Is there a complete gap above band 2 of a rectangular lattice with plane group pg?

An atom in the infinite continuum has H = −∇² + V with

V = sin x sin y − 0.6 sin x cos y − 0.6 cos x cos 2y.

The coordinates are the phases bᵢ·r of the cell's reciprocal basis, so ∇² = ∂x² + 0.5∂y², with energies in units of ħ²b₁²/2m. Reciprocal vectors G = (h, j) have integer entries, and |G|² = h² + 0.5j². Bound Δ = min E₃(k) − max E₂(k), over the whole Brillouin zone of the primitive cell.

Bounds are rounded outwards (lower ones down, upper ones up), and squared distances are rounded up. Percentages and bounds on Δ come from the printed numbers, unless marked “before rounding” or “by slope”.

Term by term V ≥ −(1×1 + 0.6×1 + 0.6×1) = −2.2, and subdividing the cell proves V ≥ v = −1.24. Treated as separate oscillators (uncertified), the wells give Δ ≈ 1.1.

well at (in units of π) | per primitive cell | V | curvatures κ | quanta √(2κ) | lowest level
(1.37, 0.59) | 2 | −1.24 | 0.552, 1.61 | 1.05, 1.79 | 0.18

Symmetry and time reversal leave 1/4 of the zone, a quadrilateral with corners Γ = (0, 0), Y = (0, 1/2), X = (1/2, 0) and S = (1/2, 1/2), where |k|² ≤ 3/8. Plane waves up to a cutoff give upper bounds. On the rest H(k) ≥ d(G) = (|G| − |k|max)² − 1.24. If every d exceeds 0.8, subtracting Σ V|G⟩⟨G|V/(d − 0.8) over them (Schur) gives a lower matrix, whose levels below 0.8 are lower bounds at every k. Where a coarse search puts the edges, the two matrices give:

G² up to | waves | least d | E₂ at Γ | E₃ at Γ
2 | 11 | (√3 − 0.612)² − 1.24 ≈ 0.01 | ≤ 0.094, no lower bound | ≤ 0.457, no lower bound
5.5 | 27 | (√6 − 0.612)² − 1.24 ≈ 2.1 | [0.014, 0.035] | [0.3785, 0.3810]
11 | 51 | (√12 − 0.612)² − 1.24 ≈ 6.9 | [0.02984, 0.03002] | [0.38012, 0.38036]
22 | 101 | (√24 − 0.612)² − 1.24 ≈ 17.1 | [0.029921, 0.029922] | [0.380232, 0.380233]

With 101 waves, the symmetry points and corners show that Δ ≤ 0.381 − 0.029 = 0.352:

k | levels for V = 0 | lower bands, roughly | E₂ | E₃
Γ | 0, 1/2 (×2) | −0.24 | [0.029, 0.030] | [0.380, 0.381]
Y | 1/8 (×2), 9/8 (×6) | −0.14 | [−0.144, −0.143] | [0.675, 0.676]
X | 1/4 (×2), 3/4 (×4) | −0.10 | [−0.092, −0.091] | [0.533, 0.534]
S | 3/8 (×4) | −0.08 | [−0.085, −0.084] | [0.454, 0.455]

In between, use that H(k) − |k|² is affine in k. Cut the domain into six cells and freeze the two lowest states of each centre. Their top Ritz value is at least E₂ and convex in k, so the corners prove E₂ ≤ 0.078:

corners | top Ritz value there
Γ, (0, 1/4), (1/4, 1/4) | 0.076, −0.023, −0.007
Γ, (1/4, 0), (1/4, 1/4) | 0.078, 0.026, −0.007
(0, 1/4), Y, (1/4, 1/4) | −0.031, −0.126, 0.000
(1/4, 0), X, (1/4, 1/4) | 0.018, −0.042, 0.011
(1/4, 1/4), Y, S | −0.024, −0.081, 0.006
(1/4, 1/4), X, S | 0.007, −0.030, −0.025

For E₃, cut the domain afresh, and in each cell add to the lower matrix a large multiple of the projector on the centre's two lowest states. That has rank two, so the least eigenvalue μ is still at most E₃. For any point c, μ − |k − c|² is concave in k, so its least value at the corners bounds the whole cell. With rounded entries this gives E₃ ≥ 0.356:

corners | μ there | c | squared distance to c | least difference
Γ, (0, 1/4), (1/8, 1/8) | 0.356, 0.466, 0.417 | Γ | 0, 0.032, 0.024 | 0.356
Γ, X, (1/4, 1/4) | 0.371, 0.502, 0.440 | (0.12, 0) | 0.015, 0.145, 0.049 | 0.356
(0, 1/4), Y, (1/4, 1/4) | 0.480, 0.664, 0.443 | (0.2, 0.25) | 0.040, 0.072, 0.003 | 0.440
(1/8, 1/8), (0, 1/4), (1/4, 1/4) | 0.411, 0.480, 0.464 | (1/8, 1/8) | 0, 0.024, 0.024 | 0.411
(1/4, 1/4), Y, S | 0.453, 0.654, 0.378 | (0.48, 0.48) | 0.080, 0.231, 0.001 | 0.373
(1/4, 1/4), X, S | 0.446, 0.500, 0.398 | (0.44, 0.44) | 0.055, 0.101, 0.006 | 0.391

Conversely, E₂ ≥ 0.029921 at Γ and E₃ ≤ 0.380233 there too, so Δ ≤ 0.350312. The slack is the distance to that, as a share of its size. Now bisect the worst cell repeatedly, each half keeping its parent's bound if that is better. Here the corner values and distances aren't rounded. For comparison, the last column uses only that √(E + 1.24) has slope at most 1 in k, with at least as many cells.

cells | max E₂ ≤ | min E₃ ≥ | Δ ≥ | slack | time | Δ ≥, by slope
2 + 2 | 0.196 | 0.226 | 0.030 | 91% | 26 ms | −1.204
6 + 6 | 0.078 | 0.356 | 0.278 | 21% | 0.1 s | −0.449
24 + 24 | 0.03018 | 0.38016 | 0.34998 | 0.095% | 0.4 s | −0.049
100 + 24 | 0.029922 | 0.380169 | 0.350247 | 0.019% | 0.8 s | 0.216

So 0.350247 ≤ Δ ≤ 0.350312, and the gap is complete. Before rounding, the cutoff's uncertainty in the two levels behind the upper bound makes up under 1% of this interval. Discarding the cells whose bounds rule them out puts the maximum within 0.004 of Γ and the minimum within 0.032 of Γ, up to symmetry. The oscillator estimate is about 3.1 times the gap.

The same proof at other depths gives:

V scaled by | max E₂ | min E₃ | Δ
0.25 | [0.461, 0.462] | [0.434, 0.436] | [−0.028, −0.025]
0.5 | [0.340, 0.341] | [0.468, 0.469] | [0.127, 0.129]
0.75 | [0.193, 0.195] | [0.432, 0.433] | [0.237, 0.240]
1 | [0.029921, 0.029922] | [0.380169, 0.380233] | [0.350247, 0.350312]

The gap opens between 0.25 and 0.5 times this depth.